A spin-6 Bose gas with collision energies 6, 6, 3, 0, 8, 3, 7: bounds for all particle numbers

N bosons of spin f = 6 share one spatial mode, so each has 13 states. With n_F the number of pairs of total spin F = 0, 2, 4, 6, 8, 10, 12,
H = 6 n₀ + 6 n₂ + 3 n₄ + 8 n₈ + 3 n₁₀ + 7 n₁₂.
Bound the ground-state energy E_N for every N, and the energy per pair e = lim 2E_N/N².

After allowing for any numerical error, bounds are rounded outwards (lower ones down, upper ones up), and the certificate's constant and x_F terms down. Pair fractions are rounded to sum to 1.

The energy per pair is linear in the fractions x_F of pairs with each F, and any condensate bounds it from above. In one Zeeman state the x_F are squared Clebsch–Gordan coefficients, and the energies are about 7 for |6⟩, 5.087 for |5⟩, 6.331 for |4⟩, 4.560 for |3⟩, 4.636 for |2⟩, 5.028 for |1⟩ and 5.094 for |0⟩. The lowest has x = (0, 0, 0, 84/323, 24/133, 1485/7429, 1100/3059). Among all superpositions of two Zeeman states, the following have the two lowest interior minima. The state √p |5⟩ + √(1 − p) |0⟩ has at most (117/23) p² + 5.0938 (1 − p)² + 3.9585 p(1 − p), which is at most 3.535 at p = 0.501. The state √p |3⟩ + √(1 − p) |−3⟩ has at most 4.5605 p² + 4.5605 (1 − p)² + 5.9879 p(1 − p), which is at most 3.778 at p = 1/2. Varying all 13 amplitudes gives e ≤ 2.797, with x ≈ (0.0769, 0, 0, 0.3746, 0, 0.3760, 0.1725).

For k = 1, …, 12, the rank-k multipole's square, N + 2 Σ R_k(F) n_F with the 6j symbol R_k(F) = 13{6 6 F; 6 6 k}, isn't negative. So G_k = Σ R_k(F) x_F ≥ −1/(N − 1), which tends to 0. Minimizing over the x_F under such conditions bounds e from below. Start from e ≥ 0 at x₆ = 1, and each time impose the violated one that gains most. Only the closest runners-up are named, and bounds come from the unrounded minima.
1. G₁ = (−42 x₀ − 39 x₂ − 32 x₄ − 21 x₆ − 6 x₈ + 13 x₁₀ + 36 x₁₂)/42 is −0.5 there. Imposing G₁ ≥ 0 gives e ≥ 1.852, at x₆ = 13/34 and x₁₀ = 21/34. In its place, G₈ (which was −0.33) would give 1.456, G₄ (which was −0.27) would give 1.265 and G₅ (which was −0.17) would give 0.840.
2. G₄ = (47124 x₀ + 17136 x₂ − 17297 x₄ − 12600 x₆ + 16542 x₈ − 1584 x₁₀ + 9801 x₁₂)/47124 is −0.123 there. Imposing G₄ ≥ 0 gives e ≥ 2.537, at x₀ ≈ 0.087, x₆ ≈ 0.241 and x₁₀ ≈ 0.672. In its place, G₂ (which was −0.27) would give 2.326, G₈ (which was −0.050) would give 2.091 and G₃ (which was −0.091) would give 1.979.
3. G₂ = (770 x₀ + 609 x₂ + 280 x₄ − 105 x₆ − 370 x₈ − 275 x₁₀ + 484 x₁₂)/770 is −0.186 there. Imposing G₂ ≥ 0 gives e ≥ 2.796, at x₀ ≈ 0.077, x₆ ≈ 0.375, x₁₀ ≈ 0.376 and x₁₂ ≈ 0.172. In its place, G₃ (which was −0.27) would give 2.796.
All 12 now hold. As Σ x_F = 1,
6 x₀ + 6 x₂ + 3 x₄ + 8 x₈ + 3 x₁₀ + 7 x₁₂ ≥ 2.7967 + 2.768 G₁ + 4.571 G₄ + 1.4 G₂ + 3.0041 x₂ + 3.4809 x₄ + 4.6668 x₈,
so for every N, 2.7967 N(N − 1) − 8.739 N ≤ 2E_N ≤ 2.797 N(N − 1). This certificate is rounded.

Before rounding, the two sides agree within 10⁻⁵, so no condensate beats the best one found by more than that, while the mean over all pair states is 437/91. Unrounded, the best condensate has, for k ≤ 8, G₁ ≈ 0, G₂ ≈ 0, G₃ ≈ 0, G₄ ≈ 0, G₅ ≈ 0, G₆ ≈ 0.37, G₇ ≈ 0, G₈ ≈ 0.

At finite N, the bounds on E_N are:
N | ≥ (same certificate) | ≥ (linear program at this N) | ≤ (diagonalization) | ≤ (condensate)
4 | −0.7 | 3.7 | 10.1 | 16.8
5 | 6.1 | 9.2 | 19.9 | 28.0
6 | 15.7 | 17.1 | 30.3 | 42.0
8 | 43.3 | 43.3 | 64.3 | 78.4
9 | 61.3 | 61.3 | 84.7 | 100.7